Ground-state conditions that use the Hamiltonian: two C–O σ bonds and one lone pair of the cation C1C[OH+]C1

The cation C₃H₇O⁺ (SMILES C1C[OH+]C1, with its heavy atoms numbered from the left). Bond lengths in Å: C2–O, O–C4 1.47. We keep 6 electrons in 5 atom-centred combinations of RHF/6-31G orbitals, and freeze the other 26. They are 1 = sp(C2→O), 2 = sp(O→C2), 3 = sp(O→C4), 4 = sp(C4→O), 5 = sp(O).

H = Σ h_pq E_pq + ½ Σ (pq|rs)(E_pq E_rs − δ_qr E_ps), where E_pq = a_p†a_q + b_p†b_q, and a and b annihilate up and down electrons. Our bounds are for this finite model, defined by these rounded integrals, with h_pq = h_qp, (pq|rs) = (qp|rs) = (rs|pq) and all others zero. Repulsion integrals under 5 were replaced by their mean field. All energies are in millihartree.
h11 = −2555, h22 = −4540, h33 = −4540, h44 = −2555, h55 = −4265, h12 = −395, h13 = −144, h14 = −58, h15 = −89, h23 = −210, h24 = −144, h25 = −148, h34 = −395, h35 = −148, h45 = −89
(11|11) = 734, (11|22) = 487, (11|33) = 384, (11|44) = 277, (11|55) = 369, (22|22) = 1004, (22|33) = 805, (22|44) = 384, (22|55) = 750, (33|33) = 1004, (33|44) = 487, (33|55) = 750, (44|44) = 734, (44|55) = 369, (55|55) = 882
(12|12) = 14, (15|15) = 6, (23|23) = 76, (25|25) = 68, (34|34) = 14, (35|35) = 68, (45|45) = 6
(11|12) = 19, (11|13) = −9, (11|14) = −9, (11|15) = −25, (11|23) = 25, (11|24) = 14, (11|25) = 19, (11|35) = −13, (22|12) = 11, (22|13) = 12, (22|23) = 40, (22|24) = 25, (22|25) = 40, (22|34) = −10, (22|35) = −18, (22|45) = 10, (33|12) = −10, (33|13) = 25, (33|15) = 10, (33|23) = 40, (33|24) = 12, (33|25) = −18, (33|34) = 11, (33|35) = 40, (44|13) = 14, (44|14) = −9, (44|23) = 25, (44|24) = −9, (44|25) = −13, (44|34) = 19, (44|35) = 19, (44|45) = −25, (55|12) = −8, (55|13) = 17, (55|15) = 19, (55|23) = −19, (55|24) = 17, (55|25) = 39, (55|34) = −8, (55|35) = 39, (55|45) = 19
(12|23) = 6, (12|35) = −5, (13|25) = −5, (15|23) = −6, (15|35) = 6, (23|34) = 6, (23|45) = −6, (24|35) = −5, (25|34) = −5, (25|45) = 6

We want to raise a lower bound on the energy E of the lowest singlet by using that it is an eigenstate, and not just any state. The variational 2-RDM (two-electron reduced density matrix) lower bound, or bootstrap, is a semidefinite program. Its unknowns are the one- and two-body moments (expectation values), and it minimizes ⟨H⟩ under conditions that the true state meets. The moments that it finds, the minimizer, need not be those of any state. They can be taken real, and averaged over spin rotations. They obey the sum rules ⟨N⟩ = 6, ⟨E_pq N⟩ = 6⟨E_pq⟩ and ⟨S²⟩ = 0, with ⟨b_p†a_q S₊⟩ = 0 since S₊ = Σ a_p†b_p annihilates a singlet. The usual conditions are ⟨O†O⟩ ≥ 0 for every O that removes two electrons (the P condition), adds two (Q) or moves one (G), and each splits into a singlet and a triplet block by the spin of O. We first tried the removal, attachment and spin-flip conditions below on top of P, Q and G, with thresholds just under the exact ones, but together they closed under 1% of the gap. So, to give them more to do, we start with P alone. At each step we try further conditions, going on to larger ones, up to a limit, if none gains much. We shortlist them by their results, and from that list keep the cheapest that gains at least two thirds as much as the best.

For orbital 1, say, α1 = a1†a1, β1 = b1†b1, α1′ = 1 − α1, n1 = E11, m1 = 2 − n1, q1 = n1 − 1, S1 is its spin, and z1 and s1 project on zero and single occupation. A configuration lists the number of electrons in each orbital. The upper bound comes from a trial state, here the lowest singlet eigenvector, at −16287.414. Its main configurations, with their weights rounded down, are 11202 24.0%, 02112 24.0%, 11112 21.4%, 02202 20.0%, 20202 3.0%, 02022 3.0%. Numbers are computed in floating point unless they are called proved. Proved bounds are rounded outwards. Unproved energies and gains can be off by 1 in their last digit, as we round them so that they add up. Working uses the printed numbers, an expectation value given without working uses the unrounded moments, and a 0 may be a small number rounded.

Erdahl's T1 condition is ⟨O†O + OO†⟩ ≥ 0 for any sum O of products of three annihilators. The three-body terms cancel.
If O takes the state into sectors whose energies are all at least E + Δ, then ⟨O†[H, O]⟩ ≥ Δ⟨O†O⟩. With O a combination of single annihilators (removal) or creators (attachment), this is a matrix condition on the two-body moments, as in the extended Koopmans theorem. For spin flips, O is a combination of the a_p†b_q, and we add the same inequality for O†, which cancels the three-body terms.

We need proved thresholds Δ. The trial state proves E ≤ −16287.413, and P, Q, G and all of T1 prove these bounds on the neighbouring sectors, all rounded outwards.
Removing an electron gives a doublet, at least −15463.356. So removal energies are at least −15463.356 − (−16287.413) ≥ 824.
Adding an electron gives a doublet, at least −16133.305. So attachment energies are at least −16133.305 − (−16287.413) ≥ 154.
Flipping a spin gives a triplet, at least −15904.180. So spin-flip energies are at least −15904.180 − (−16287.413) ≥ 383.

Step 1. P alone gives −18090.023, which leaves a gap of 1802.609. We show a few of the moments, rounded, in units of 10⁻³. We mostly pick ones that differ a lot from the trial state's, or that a test below depends on.
moment | meaning | trial state | minimizer
m5 | holes in sp(O) | 1 | 1388
s3 | sp(O→C4) singly occupied | 476 | 1821
q2q3 | excess electrons in sp(O→C2) times excess electrons in sp(O→C4) | 141 | 2576
q3m5 | excess electrons in sp(O→C4) times holes in sp(O) | 1 | 1432
S2·S3 | spin correlation of sp(O→C2) and sp(O→C4) | 8 | −764
S3·S4 | spin correlation of sp(O→C4) and sp(C4→O) | −356 | 6
E25 | an electron from sp(O) to sp(O→C2) | −1 | 577
Against the trial state, the minimizer changes the terms of H that move no electrons by −449.91. Among the others, it saves most on moving an electron from sp(O) to sp(O→C2) (−299.58), then an electron from sp(O) to sp(O→C4) (−299.58), then an electron from sp(C2→O) to sp(O→C2) (−287.41).

The largest Δ at which each condition holds in the trial state is 889 for removal, 173 for attachment and 554 for spin flips, and in the minimizer 1219, −361 and −35. That leaves out the eigenvectors of the right-hand side's matrix with eigenvalues under 0.0001.

At each step we search separately for broken removal, attachment and spin-flip inequalities, and reserve up to two numbered tests for them in this step, and up to one in each later step, even if other kinds of test promise more. To find the other numbered tests, we scan thousands of simple inequalities at the minimizer, and pick a few that it breaks, favouring short ones with a large estimated gain.

(1) This tests the energy of adding an electron to sp(O→C2), sp(O→C4) and sp(O), with O = −a2† − a3† + 2 a5†. We write out the commutator's largest terms, with the moments as plain numbers, and add the others last.
⟨O†[H, O]⟩ = ⟨−2894 m5 + 1759 q3m5 + 1759 q2m5 + 1638 E35q2 + 1638 E25q3 − 823 q2q3 − 2584 E35 + …⟩ = −2894(1.3879) + 1759(1.4319) + 1759(1.4319) + 1638(1.4456) + 1638(1.4456) − 823(2.5765) − 2584(0.5773) + (−3770.18) ≈ −1625.76
⟨O†O⟩ = ⟨1 − ½ q2 − ½ q3 + 2 m5 − E32 + 2 E25 + 2 E35⟩ = 5.4298
With Δ = 154, ⟨O†[H, O]⟩ − Δ⟨O†O⟩ = −1625.76 − 154(5.4298) ≈ −2461.95, which is impossible. The trial state gives 28.48.

(2) This tests the energy of flipping a spin in sp(O→C4) and sp(C4→O), with O = a3†b3 + a4†b4.
⟨[O†, [H, O]]⟩ = ⟨(608/3) S2·S3 + 121 E35 + 158 E32 + 18 E35q2 + 39 E35m5 + (544/3) S3·S5 + 60 E45 + …⟩ = (608/3)(−0.7643) + 121(0.5773) + 158(−0.2292) + 18(1.4456) + 39(0.6603) + (544/3)(−0.142) + 60(0.4081) + 111.09 ≈ 40.34
⟨O†O + OO†⟩ = ⟨s3 + s4 + (8/3) S3·S4⟩ = 2.6409
With Δ = 383, ⟨[O†, [H, O]]⟩ − Δ⟨O†O + OO†⟩ = 40.34 − 383(2.6409) ≈ −971.12, which is impossible. The trial state gives 2.38.

(3) An odd number of electrons in sp(C4→O) and sp(O) leaves a net spin. With Y = 2 q3 + q4 − m5 and T = S4 + S5, Y + 2Tz is odd, so its square is at least 1, and averaging over rotations gives 3Y² + 4T² ≥ 3.
⟨Y²⟩ = ⟨5 + m5 − 4 s3 − s4 + 2 z5 + 4 q3q4 − 4 q3m5 − 2 q4m5⟩ = 5000 + 1388 − 4(1821) − 803 + 2(397) + 4(−1659) − 4(1432) − 2(−341) = −12587
⟨T²⟩ = ⟨¾ s4 + ¾ s5 + 2 S4·S5⟩ = ¾(803) + ¾(594) + 2(−81) ≈ 886
⟨3Y² + 4T² − 3⟩ = 3(−12587) + 4(886) − 3000 = −37217, which is impossible. The trial state gives 5.6.

T2 is like T1, but for products of a creator followed by two annihilators. Three sets in braces give the orbitals for each of O's three factors.
A condition's cost is its number of Lagrange multipliers: one for an equation or inequality, and r(r + 1)/2 for each spin block with r rows, which makes 1000 for P, Q and G. Its least eigenvalue is that of its matrix at the current minimizer, in the moments' units, with a row for each distinct product of operators. Its gain is the rise in the bound when we add it and solve again.
To search for good orbitals for a type of condition, we estimate the gains of many choices, solve with up to three of the most promising, and list the best. Other candidates may just take the orbitals of a numbered test. In all we solve with 13 conditions, and list 12.
condition | cost | least eigenvalue | gain
(3) alone | 1 | – | 281.042
(1) alone | 1 | – | 128.972
(2) alone | 1 | – | 242.098
T2 on {2}†{3,4}{3,4} | 11 | −3229 | 375.569
removal energies ≥ 824 | 15 | – | 0.000
attachment energies ≥ 154 | 15 | – | 130.697
(3) for every choice of orbitals | 30 | – | 623.619
triplet Q | 55 | −500 | 920.866
singlet Q | 120 | −1862 | 1699.166
spin-flip energies ≥ 383 | 325 | – | 762.664
triplet G | 325 | −2821 | 1744.365
singlet G | 325 | −5596 | 1791.917
We keep singlet Q, and the gap falls to 103.443.

Step 2.
moment | meaning | trial state | minimizer
q1q3 | excess electrons in sp(C2→O) times excess electrons in sp(O→C4) | −142 | 147
q1q4 | excess electrons in sp(C2→O) times excess electrons in sp(C4→O) | 141 | −228
E32 | an electron from sp(O→C2) to sp(O→C4) | 1 | 28
E35E52 | electrons from sp(O) to sp(O→C4) and from sp(O→C2) to sp(O) | 0 | −327
E45E51 | electrons from sp(O) to sp(C4→O) and from sp(C2→O) to sp(O) | 0 | 227

(4) This tests the energy of flipping a spin in sp(O→C2), sp(O→C4) and sp(O), with O = a2†b3 + a3†b2 + 4 a5†b5.
⟨[O†, [H, O]]⟩ = ⟨(4352/3) E35E52 + 416 E21 + 382 E43 − (2176/3) E32m5 − 199 + 199 s2 + 199 s3 + …⟩ = (4352/3)(−0.3274) + 416(0.8553) + 382(0.8553) − (2176/3)(−0.3259) − 199 + 199(0.5797) + 199(0.5797) + 431.95 ≈ 907.64
⟨O†O + OO†⟩ = ⟨1 + 16 m5 − 32 z5 − q2q3 + (4/3) S2·S3 + (16/3) E32m5 − (32/3) E35E52 − 2 E32²⟩ = 3.0106
With Δ = 383, ⟨[O†, [H, O]]⟩ − Δ⟨O†O + OO†⟩ = 907.64 − 383(3.0106) ≈ −245.42, which is impossible. The trial state gives 467.15. Mixing in 245.42/712.57 ≈ 34% of the trial state would repair it, so alone it can close at most that much of the gap.

T2′ extends T2 by letting each of its two squares add its own single annihilators, on any of the same orbitals, to O.
(5) This tests the amplitude for moving an electron from sp(O) to sp(C2→O) with the T2′ operators u = a5E51, v = a5E54 and w = q3a5, writing (u,v) for ⟨u†v + vu†⟩.
(u,u) = ⟨m5 − z5 − 2 S1·S5⟩ = 13 − 3 − 2(11) = −12, which is already impossible
(v,v) = ⟨m5 − z5 − 2 S4·S5⟩ = 13 − 3 − 2(11) = −12, which is already impossible
(w,w) = ⟨1 − s3⟩ = 1000 − 580 = 420
(u,v) = ⟨−½ E41m5 + E45E51⟩ = −½(228) + 227 = 113
(u,w) = ⟨E15q3⟩ = −277
(v,w) = ⟨E45q3⟩ = 182
For O = 2u − 2v + w, (O,O) = 4(−12) + 4(−12) + 420 − 8(113) + 4(−277) − 4(182) = −2416, which is impossible. The trial state gives 530. So alone it can close at most 2416/2946 ≈ 82% of the gap.

The stability condition is ⟨[O†, [H, O]]⟩ ≥ 0 for every combination O of the E_pq, which keeps N and S and so can't lower the energy.
We solve with 13 conditions, and list 11.
condition | cost | least eigenvalue | gain
(4) alone | 1 | – | 1.121
(5) alone | 1 | – | 14.699
(5) with any coefficients | 6 | −279 | 15.403
attachment energies ≥ 154 | 15 | – | 3.143
removal energies ≥ 824 | 15 | – | 0.000
T2 on {2,4,5}†{3}{4} | 27 | −95 | 18.352
triplet Q | 55 | −193 | 55.895
stability condition | 325 | – | 0.000
singlet G | 325 | −431 | 99.721
spin-flip energies ≥ 383 | 325 | – | 16.314
triplet G | 325 | −119 | 56.609
We keep singlet G, and the gap falls to 3.722.

Step 3. The unit is now 10⁻⁵.
moment | meaning | trial state | minimizer
m5 | holes in sp(O) | 95 | 343
S1·S4 | spin correlation of sp(C2→O) and sp(C4→O) | 775 | 1556
S2·S3 | spin correlation of sp(O→C2) and sp(O→C4) | 759 | 1582
S3·S4 | spin correlation of sp(O→C4) and sp(C4→O) | −35612 | −36593
E25² | a pair from sp(O) to sp(O→C2) | −496 | −1107

(6) This tests the energy of adding an electron to sp(C2→O), sp(O→C2) and sp(O), with O = a1† + a2† + 15 a5†.
⟨O†[H, O]⟩ = ⟨−2850.5 + 2286.5 E21 + 2094.5 q2 − 1081.5 E21n2 + 1386 q1 − 139189.25 m5 + 617.5 E21m1 + …⟩ = −2850.5 + 2286.5(0.88912) + 2094.5(0.41665) − 1081.5(0.67063) + 1386(−0.41493) − 139189.25(0.00343) + 617.5(0.67094) + 1356.845 ≈ 48.498
⟨O†O⟩ = ⟨1 − ½ q1 − ½ q2 + (225/2) m5 − E21 − 15 E15 − 15 E25⟩ = 0.44177
With Δ = 154, ⟨O†[H, O]⟩ − Δ⟨O†O⟩ = 48.498 − 154(0.44177) ≈ −19.535, which is impossible. The trial state gives 76.59. So alone it can close at most 19.535/96.125 ≈ 20% of the gap.

(7) The spin of sp(O→C4) can couple to sp(C4→O) only while that holds one electron, and S3·S4 is −¾ in a singlet and ¼ in a triplet. So S3·S4 ≥ −¾ s4.
⟨¾ s4 + S3·S4⟩ = ¾(48525) + (−36593) ≈ −199, which is impossible. The trial state gives 58.

We can ask that a few orbitals have a positive reduced density matrix, with only the electron numbers and spins that the other orbitals can complete. Its higher moments are new unknowns, shared with any other condition on those orbitals. A density matrix has a row for each allowed state. Higher moments are chosen to make the least eigenvalue as large as possible, even where kept conditions share them.
We solve with 10 conditions, and list 9.
condition | cost | least eigenvalue | gain
(6) alone | 1 | – | 0.005
T2 on {2}†{3,4}{3,4} | 11 | −267 | 1.012
density matrix of {3,4} | 15 | −42 | 0.651
removal energies ≥ 824 | 15 | – | 0.000
attachment energies ≥ 154 | 15 | – | 0.026
(7) for every choice of orbitals | 20 | – | 0.673
triplet Q | 55 | −104 | 1.058
triplet G | 325 | −446 | 2.543
spin-flip energies ≥ 383 | 325 | – | 0.000
The last addition has cut the gain of spin-flip energies ≥ 383 from 16.314 to 0.000. We keep triplet G, and the gap falls to 1.179.

Step 4. The unit is now 10⁻⁴.
moment | meaning | trial state | minimizer
S1·S2 | spin correlation of sp(C2→O) and sp(O→C2) | −3561 | −3581
S1·S4 | spin correlation of sp(C2→O) and sp(C4→O) | 77 | 101
S2·S3 | spin correlation of sp(O→C2) and sp(O→C4) | 76 | 101
E32² | a pair from sp(O→C2) to sp(O→C4) | −47 | −79
E31E42 | electrons from sp(C2→O) to sp(O→C4) and from sp(O→C2) to sp(C4→O) | 70 | 112
Against the trial state, the minimizer changes the terms of H that move no electrons by −0.39. Among the others, it saves most on moving a pair from sp(O→C2) to sp(O→C4) (−0.25), then a pair from sp(O) to sp(O→C2) (−0.17), then a pair from sp(O) to sp(O→C4) (−0.17).

(8) This tests the amplitude for moving two electrons from sp(C2→O) and sp(O→C2) to sp(O→C4) and sp(C4→O) with the Q operators u = b1†b2† and v = b3†b4†.
⟨u†u⟩ = ⟨β1′β2′⟩ = ⟨¼ − ¼ q1 − ¼ q2 + ¼ q1q2 + ⅓ S1·S2⟩ = 2500 − ¼(−4175) − ¼(4184) + ¼(−5213) + ⅓(−3581) ≈ 0.8
⟨v†v⟩ = ⟨β3′β4′⟩ = ⟨¼ − ¼ q3 − ¼ q4 + ¼ q3q4 + ⅓ S3·S4⟩ = 2500 − ¼(4184) − ¼(−4175) + ¼(−5213) + ⅓(−3581) ≈ 0.8
⟨u†v⟩ = ⟨b3†b4†b2b1⟩ = ⟨⅙ E31E42 − ⅙ E41E32⟩ = ⅙(112) − ⅙(83) ≈ 4.8
For O = u − v, ⟨O†O⟩ = 0.8 + 0.8 − 2(4.8) = −8, which is impossible. The trial state gives 1.5.

condition | cost | least eigenvalue | gain
removal energies ≥ 824 | 15 | – | 0.000
attachment energies ≥ 154 | 15 | – | 0.000
(8) for every choice of orbitals | 30 | – | 0.219
triplet Q | 55 | −4.5 | 0.352
spin-flip energies ≥ 383 | 325 | – | 0.000
We keep triplet Q, and the gap falls to 0.827.

Step 5. The unit is now 10⁻⁵.
moment | meaning | trial state | minimizer
S1·S2 | spin correlation of sp(C2→O) and sp(O→C2) | −35612 | −35804
S1·S4 | spin correlation of sp(C2→O) and sp(C4→O) | 775 | 988
S2·S3 | spin correlation of sp(O→C2) and sp(O→C4) | 759 | 1003
S3·S4 | spin correlation of sp(O→C4) and sp(C4→O) | −35612 | −35804
E25² | a pair from sp(O) to sp(O→C2) | −496 | −626

(9) This tests the amplitude for moving two electrons from sp(O→C2) and sp(O→C4) to sp(C2→O) and sp(C4→O) with the T2 operators u = b2†a1a2, v = b3†a3a4, w = b1†a2a3 and x = b4†a2a3.
(u,u) = ⟨α1α2β2′ + α1′α2′β2⟩ = ⟨½ s2 + ⅔ S1·S2⟩ = 24
(v,v) = ⟨α3β3′α4 + α3′β3α4′⟩ = ⟨½ s3 + ⅔ S3·S4⟩ = 24
(w,w) = ⟨β1′α2α3 + β1α2′α3′⟩ = ⟨¼ − ¼ q1q2 − ¼ q1q3 + ¼ q2q3 + ⅓ S1·S2 + ⅓ S1·S3 + ⅓ S2·S3⟩ = 33126
(x,x) = ⟨α2α3β4′ + α2′α3′β4⟩ = ⟨¼ + ¼ q2q3 − ¼ q2q4 − ¼ q3q4 + ⅓ S2·S3 + ⅓ S2·S4 + ⅓ S3·S4⟩ = 33126
(u,v) = 0
(u,w) = ⟨a3†b2†b1a1⟩ = ⟨½ E21E31⟩ = 513
(u,x) = ⟨a1†b4†b2a3⟩ = ⟨⅙ E12E43 + ⅓ E42E13⟩ = −714
(v,w) = ⟨a4†b1†b3a2⟩ = ⟨⅙ E12E43 + ⅓ E42E13⟩ = −714
(v,x) = ⟨a4†b4†b3a2⟩ = ⟨½ E42E43⟩ = 513
(w,x) = ⟨b4†b1 − b4†b1α2 − b4†b1α3⟩ = ⟨−⅙ E41 − ⅓ E41q2 − ⅓ E41q3 − ⅙ E21E42 − ⅙ E31E43⟩ = 528
For O = 20u − 20v − w + x, (O,O) = 400(24) + 400(24) + 33126 + 33126 − 800(0) − 40(513) + 40(−714) + 40(−714) − 40(513) − 2(528) = −13764, which is impossible. The trial state gives 16284. So alone it can close at most 13764/30048 ≈ 46% of the gap.

Braces limit O to some orbitals.
We solve with 27 conditions, and list 12. From a long list like this one we also drop some at random, but never the best of all.
condition | cost | least eigenvalue | gain
(9) alone | 1 | – | 0.022
(9) with any coefficients | 10 | −22 | 0.061
removal energies ≥ 824 | 15 | – | 0.000
attachment energies ≥ 154 | 15 | – | 0.000
(8) for every choice of orbitals | 30 | – | 0.000
T2′ on {2}†{3,4}{3,4} | 56 | −7.4 | 0.001
T1 on {1,4}{1,4}{1,2,3} | 58 | −37 | 0.111
T2 on {3,4}†{1,2}{3,4} | 172 | −58 | 0.150
density matrices of {1,3,4} and {2,3,4} | 182 | −8.3 | 0.284
T1 on {1,2,3,4} | 220 | −73 | 0.224
T2′ on {2,3,4}†{3}{1,4} | 231 | −16 | 0.046
spin-flip energies ≥ 383 | 325 | – | 0.000
We keep the density matrices of {1,3,4} and {2,3,4}, and the gap falls to 0.543.

How much does the threshold matter? The least spin-flip energy, from the sectors' lowest eigenvalues, is 548.3. We impose the spin-flip condition with several thresholds, valid or not.
Δ | bound at the start | with our other additions
283 | −17568.203 | −16287.957
383 | −17327.359 | −16287.957
559 | −16609.969 | −16287.941
584 | −16544.936 | over 100 above the trial state
654 | over 100 above the trial state | over 100 above the trial state
From Δ = 584 on, a result lies above the trial state's −16287.414. So a threshold that is only guessed can give a false bound.

Our five additions cost 1007. Leaving out each addition in turn would lose 1.139, 5.586, 0.060, 0.119 and 0.284. For comparison, P, Q and G leave 0.827 alone, or 0.001 with all of T2′.

For the conditions that we kept, the Lagrange multipliers write H as a constant plus terms with nonnegative expectation values (a sum-of-squares certificate, too long to print). Rounding them and the trial state, checking in exact arithmetic and rounding the result outwards proves −16287.957 ≤ E ≤ −16287.413.
Evaluating the certificate in the trial state shows where the remaining gap is, rounded so as to add up: 0.036 in P, 0.053 in singlet Q, 0.296 in singlet G, 0.024 in triplet G, 0.065 in triplet Q and 0.069 in the density matrices of {1,3,4} and {2,3,4}.